Temple's bound by hand for the lowest Pᵉ level of charges −3, −1, +6 with masses 4, 1, 36

Particles 1, 2 and 3 have charges −3, −1, +6 and masses 4, 1, 36, and move in continuous space. With ħ = 1,
H = p₁²/8 + p₂²/2 + p₃²/72 − 18/r₁ − 6/r₂ + 3/r₁₂,
where r₁ and r₂ are measured from particle 3 and p₃ = −p₁ − p₂.
The Pᵉ sector has L = 1 and even parity. It has no s orbitals, so its continuum starts at E∞ = −145.8, the 2p energy of the pair (1, 3), whose reduced mass is 3.6. Enclose its lowest level E₁ with a single exponential, relative to the binding energy B = E∞ − E₁.

Bounds are rounded outwards (lower ones down, upper ones up). Gaps and the final percentages come from the printed numbers.

Removing the recoil. Particle 3's kinetic energy and a share of particle 1's attraction form a hydrogenic problem, with no s wave in this sector, so p₃²/72 − 1.8/r₁ ≥ −36 × 1.8²/8. That leaves an atom with a fixed centre:
H ≥ H′ = p₁²/8 + p₂²/2 − 16.2/r₁ − 6/r₂ + 3/r₁₂ − 14.58

The next level. Removing the positive term 3/r₁₂ lowers the first levels to −150.3 (2p2p), −147.8 (2p3p), −146.925 (2p4p) and −146.52 (2p5p). On 2p2p, 2p3p and 2p4p, r₁₂ has the matrix D ≈ [0.83760, −0.29387, −0.12280; −0.29387, 2.0852, −0.62630; −0.12280, −0.62630, 3.8344], and by Cauchy–Schwarz 1/r₁₂ is at least the operator that is D⁻¹ on them and 0 elsewhere (Bazley's projection). Adding 3D⁻¹ to their energies gives [−146.4733, 0.6058, 0.2215; 0.6058, −146.1912, 0.2822; 0.2215, 0.2822, −146.0894], with eigenvalues −146.9543, −146.3056 and −145.4941. 2p5p and the higher states stay put, so, rounding down, E₂ ≥ −146.52. With no level in between, (H − E₁)(H + 146.52) ≥ 0, which is Temple's E₁ ≥ ⟨H⟩ − σ²/(−146.52 − ⟨H⟩) for a state with ⟨H⟩ < −146.52 and variance σ².

An uncorrelated function. Take φ = A exp(−32.4r₁ − 1.2r₂), with wⱼ = xⱼ + iyⱼ, A = w₁z₂ − z₁w₂ and θᵢ the angle at particle i:
Hφ/φ = −146.54 − 53/(15r₂) + 3/r₁₂ − 1.08 cos θ₃.
Here ⟨1/r₂⟩ = 0.6, ⟨1/r₁₂⟩ ≈ 0.599183 and ⟨cos θ₃⟩ = 0, so ⟨H⟩ ≈ −146.540000 − 2.120000 + 1.797549 = −146.862451, which rounds up to −146.8624. Also ⟨1/r₁₂²⟩ ≈ 0.478074, ⟨1/r₂²⟩ = 0.48, ⟨1/(r₂r₁₂)⟩ ≈ 0.478223, ⟨cos² θ₃⟩ = 0.2 and ⟨cos θ₃/r₁₂⟩ ≈ 0.00732797. The covariances of 1/r₂, 1/r₁₂ and cos θ₃ are
[0.12000, 0.11871, 0; 0.11871, 0.11905, 0.0073280; 0, 0.0073280, 0.20000].
Weighted by the coefficients in Hφ/φ, the diagonal gives 1.49813 + 1.07145 + 0.23328 and the cross terms −2.56414, so σ² ≈ 0.2387. Subtracting 0.2387/0.3424 gives −147.560 ≤ E₁ ≤ −146.8624.

A correlated function. Take φ = A exp(−32.4r₁ − 1.2r₂ − 0.1r₁₂):
Hφ/φ = −146.54625 − 53/(15r₂) + 3.25/r₁₂ − 0.81 cos θ₁ − 0.12 cos θ₂ − 1.08 cos θ₃.
Here ⟨1/r₂⟩ ≈ 0.64992, ⟨1/r₁₂⟩ ≈ 0.64904, ⟨cos θ₁⟩ ≈ 0.036978, ⟨cos θ₂⟩ ≈ 0.99840 and ⟨cos θ₃⟩ ≈ 0.0030815, so ⟨H⟩ ≈ −146.54625 − 2.29638 + 2.10938 − 0.02995 − 0.11981 − 0.00333 = −146.88634, which rounds up to −146.8863. The covariances of 1/r₂, 1/r₁₂, cos θ₁, cos θ₂ and cos θ₃ are
[0.14073, 0.13908, 0.0085853, −9.8474e-4, −3.0393e-6; 0.13908, 0.13964, −3.6204e-5, −9.7752e-4, 0.0085853; 0.0085853, −3.6204e-5, 0.19982, −6.0341e-5, −0.19935; −9.8474e-4, −9.7752e-4, −6.0341e-5, 2.0463e-5, −6.0787e-5; −3.0393e-6, 0.0085853, −0.19935, −6.0787e-5, 0.20002].
Weighted by the coefficients in Hφ/φ, the diagonal gives 1.7569 + 1.4749 + 0.1311 + 0.0000003 + 0.2333 and the cross terms −3.5540, so σ² ≈ 0.0422. Subtracting 0.0422/0.3663 gives −147.0016 ≤ E₁ ≤ −146.8863.

For scale, a separate calculation with 111 Hylleraas terms gives −146.9013898 ≤ E₁ ≤ −146.9013860, whose upper end gives B ≈ 1.10. These are several choices of exp(−αr₁ − βr₂ + γr₁₂), some tuned on a coarse grid:
choice | α, β, γ | E₁ ≤ | σ² | E₁ ≥ | gap/B
hydrogenic | 32.4, 2.9189…, 0 | −145.8342 | 6.85 | none, as ⟨H⟩ > −146.52 | –
tuned for ⟨H⟩ at γ = 0 | 32.4, 1.4, 0 | −146.8966 | 0.273 | −147.622 | 0.66
tuned for Temple at γ = 0 | 32.4, 1.2, 0 | −146.8624 | 0.2387 | −147.560 | 0.63
tuned for ⟨H⟩ | 32.4, 1.4, −0.1 | −146.9006 | 0.04755 | −147.0256 | 0.11
tuned for Temple | 32.4, 1.2, −0.1 | −146.8863 | 0.0422 | −147.0016 | 0.10
exact cusps | 32.4, 2.9189…, 1.2 | −146.61516 | 30.2 | −464 | 290

One more term, ψ = (1 + t f) A exp(−32.4r₁ − 1.2r₂ − 0.1r₁₂), with t chosen for the lower bound:
f | t | E₁ ≤ | σ² | E₁ ≥ | gap/B
r₁₂ | −0.017 | −146.8892 | 0.0373 | −146.9903 | 0.092
r₁₂² | −0.0048 | −146.8893 | 0.03553 | −146.9856 | 0.088
r₁r₂ cos θ₃ | 0.0089 | −146.8863 | 0.03642 | −146.9858 | 0.090
(r₁₂ − r₂) | −0.013 | −146.8863 | 0.03924 | −146.9935 | 0.097
The table leaves out f = (r₁ − r₂)², r₁r₂, r₁, r₂ and r₂², each of which removes under 3% of the lower bound's error. For f = r₁₂², in Lehmann's form, E₁ ≥ −146.52 + ‖(H + 146.52)ψ‖²/⟨ψ|H + 146.52|ψ⟩ ≈ −146.52 − (0.1764 + 3.655t + 256.4t²)/(0.3663 + 2.576t − 1.858t²), which at t = −0.0048 is at least −146.9856.

Measured from −146.9013860, that function's upper bound is 1.1% of B higher and its lower bound 7.7% lower, against 310% without repulsion. Bazley's small matrix itself gives E₁ ≥ −146.955, which is 4.9% lower, and so beats every Temple bound from these one- and two-term functions.